Weighted Anderson clusters for a spin-½ Heisenberg strip with four sites, one square, three pentagons and one pendant spin per cell

Each cell n ∈ ℤ has spins aₙ, bₙ, cₙ and dₙ of length ½ (ħ = 1), and

H = Σₙ [aₙ·bₙ + aₙ·dₙ + cₙ·aₙ₊₁ + cₙ·cₙ₊₁ + dₙ·dₙ₊₁ + dₙ·cₙ₊₁].

Bound the ground-state energy per cell, e, by sharing each coupling among its copies in a finite cluster, equally and then optimally.

Gaps come from the printed, rounded bounds.

If the translates of K add up to H, then e is at least K's lowest level. All bounds are verified and rounded outwards. On the consecutive sites c₁, d₁, a₂, b₂, c₂, d₂ (written c₁…d₂), equal shares give

K = a₂·b₂ + a₂·d₂ + c₁·a₂ + c₁·c₂ + d₁·d₂ + d₁·c₂.

The sectors of K begin at −2.5 for total spin 0 (5 multiplets), −2.134 for 1 (9), −0.651 for 2 (5) and 1.5 for 3 (1). So e ≥ −2.5.

On c₁…c₃, equal shares give

K = (1/2) (a₂·b₂ + a₃·b₃ + c₁·a₂ + c₂·a₃ + c₁·c₂ + c₂·c₃ + d₁·c₂ + d₂·c₃) + a₂·d₂ + d₁·d₂.

The sectors of K begin at −2.375 for total spin ½ (42 multiplets), −2.009 for 3/2 (48), −1.572 for 5/2 (27), −0.365 for 7/2 (8) and 1.5 for 9/2 (1). So e ≥ −2.375.

The lowest multiplet has ⟨a₂·b₂⟩ = −0.57 and ⟨a₃·b₃⟩ = −0.69; ⟨c₁·a₂⟩ = −0.27 and ⟨c₂·a₃⟩ = −0.22; ⟨c₁·c₂⟩ = −0.25 and ⟨c₂·c₃⟩ = −0.52; ⟨d₁·c₂⟩ = −0.266 and ⟨d₂·c₃⟩ = −0.276. To first order, moving part of a positive coupling to a copy with a higher mean raises the level, though the joint optimum need not follow this for every copy. Optimizing and rounding gives

K = 0.9 a₂·b₂ + 0.1 a₃·b₃ + a₂·d₂ + 0.7 c₁·a₂ + 0.3 c₂·a₃ + 0.6 c₁·c₂ + 0.4 c₂·c₃ + d₁·d₂ + 0.8 d₁·c₂ + 0.2 d₂·c₃.

The sectors of K begin at −2.331 for total spin ½, −2.251 for 3/2, −1.803 for 5/2, −0.452 for 7/2 and 1.5 for 9/2. So e ≥ −2.331. This cluster's −2.329 in the table below uses the shares before rounding.

Matrix-product states of bond dimension χ give e ≤ −1.569 (χ = 2), −1.920 (χ = 4), −2.010 (χ = 8), −2.041 (χ = 16) and −2.044 (χ = 32 to 48). For 12 of the 27 clusters tried, picked by their results, the table has the lower bound with equal shares, that level's total spin, and the bound with optimized shares. A gap is the distance to −2.044 as a fraction of |e| ≈ 2.044.

cluster | spins | states | equal shares | total spin | gap | optimized | gap | time
c₁…d₂ | 6 | 64 | −2.5 | 0 | 22% | −2.5 | 22% | 0.02 s
c₁…a₃ | 7 | 128 | −2.530 | ½ | 24% | −2.488 | 22% | 0.04 s
b₁…a₃ | 8 | 256 | −2.530 | degenerate | 24% | −2.488 | 22% | 0.03 s
c₁…c₃ | 9 | 512 | −2.375 | ½ | 16% | −2.329 | 14% | 0.08 s
a₁…b₃ | 10 | 1024 | −2.499 | 0 | 22% | −2.470 | 21% | 0.08 s
b₁…c₃ | 10 | 1024 | −2.375 | degenerate | 16% | −2.329 | 14% | 0.1 s
c₁…d₃ | 10 | 1024 | −2.166 | 1 | 6.0% | −2.141 | 4.7% | 0.1 s
d₁…a₄ | 10 | 1024 | −2.413 | 0 | 18% | −2.322 | 14% | 0.2 s
b₁…d₃ | 11 | 2048 | −2.166 | degenerate | 6.0% | −2.141 | 4.7% | 0.2 s
a₁…d₃ | 12 | 4096 | −2.201 | 1 | 7.7% | −2.140 | 4.7% | 0.3 s
c₁…c₄ | 13 | 8192 | −2.201 | ½ | 7.7% | −2.132 | 4.3% | 0.8 s
c₁…d₄ | 14 | 16384 | −2.140 | 0 | 4.7% | −2.096 | 2.5% | 2 s

So −2.096 ≤ e ≤ −2.044. The lower bound comes from the row c₁…d₄, whose shares are listed below.

On c₁…d₄, the rounded shares below, listed from left to right, prove e ≥ −2.096. At the optimum, some state of the lowest level gives all copies of a term one mean. The means are uncertified.

term | copies' means at equal shares | new shares | common mean at the optimum | trial state
aₙ·bₙ | −0.66, −0.69, −0.66 | 0.39, 0.22, 0.39 | −0.674 | −0.680
aₙ·dₙ | −0.09, −0.15, −0.25 | 0.41, 0.33, 0.26 | −0.159 | −0.159
cₙ·aₙ₊₁ | −0.25, −0.15, −0.09 | 0.26, 0.33, 0.41 | −0.159 | −0.159
cₙ·cₙ₊₁ | −0.46, −0.27, −0.49 | 0.28, 0.49, 0.23 | −0.360 | −0.305
dₙ·dₙ₊₁ | −0.49, −0.27, −0.46 | 0.23, 0.49, 0.28 | −0.360 | −0.305
dₙ·cₙ₊₁ | −0.32, −0.35, −0.32 | 0.26, 0.48, 0.26 | −0.384 | −0.436

Periodic rings have the uncertified energies per cell −2.0202 for 3 cells (above [−2.096, −2.044]) and −2.0609 for 4 (inside).

With coupling J on dₙ·cₙ₊₁, the cluster c₁…c₃ has these rounded best shares. The upper bounds use χ ≤ 16.

J | equal-share bound | shares of aₙ·bₙ | cₙ·aₙ₊₁ | cₙ·cₙ₊₁ | dₙ·cₙ₊₁ | e ≥ | e ≤
0.25 | −2.283 | 0.9, 0.1 | 0.7, 0.3 | 0.6, 0.4 | 0.3, −0.05 | −2.248 | −1.876
0.5 | −2.291 | 0.9, 0.1 | 0.7, 0.3 | 0.6, 0.4 | 0.4, 0.1 | −2.254 | −1.863
1.5 | −2.558 | 0.9, 0.1 | 0.7, 0.3 | 0.7, 0.3 | 1.1, 0.4 | −2.504 | −2.292
2 | −2.812 | 0.9, 0.1 | 0.6, 0.4 | 0.7, 0.3 | 1.4, 0.6 | −2.757 | −2.585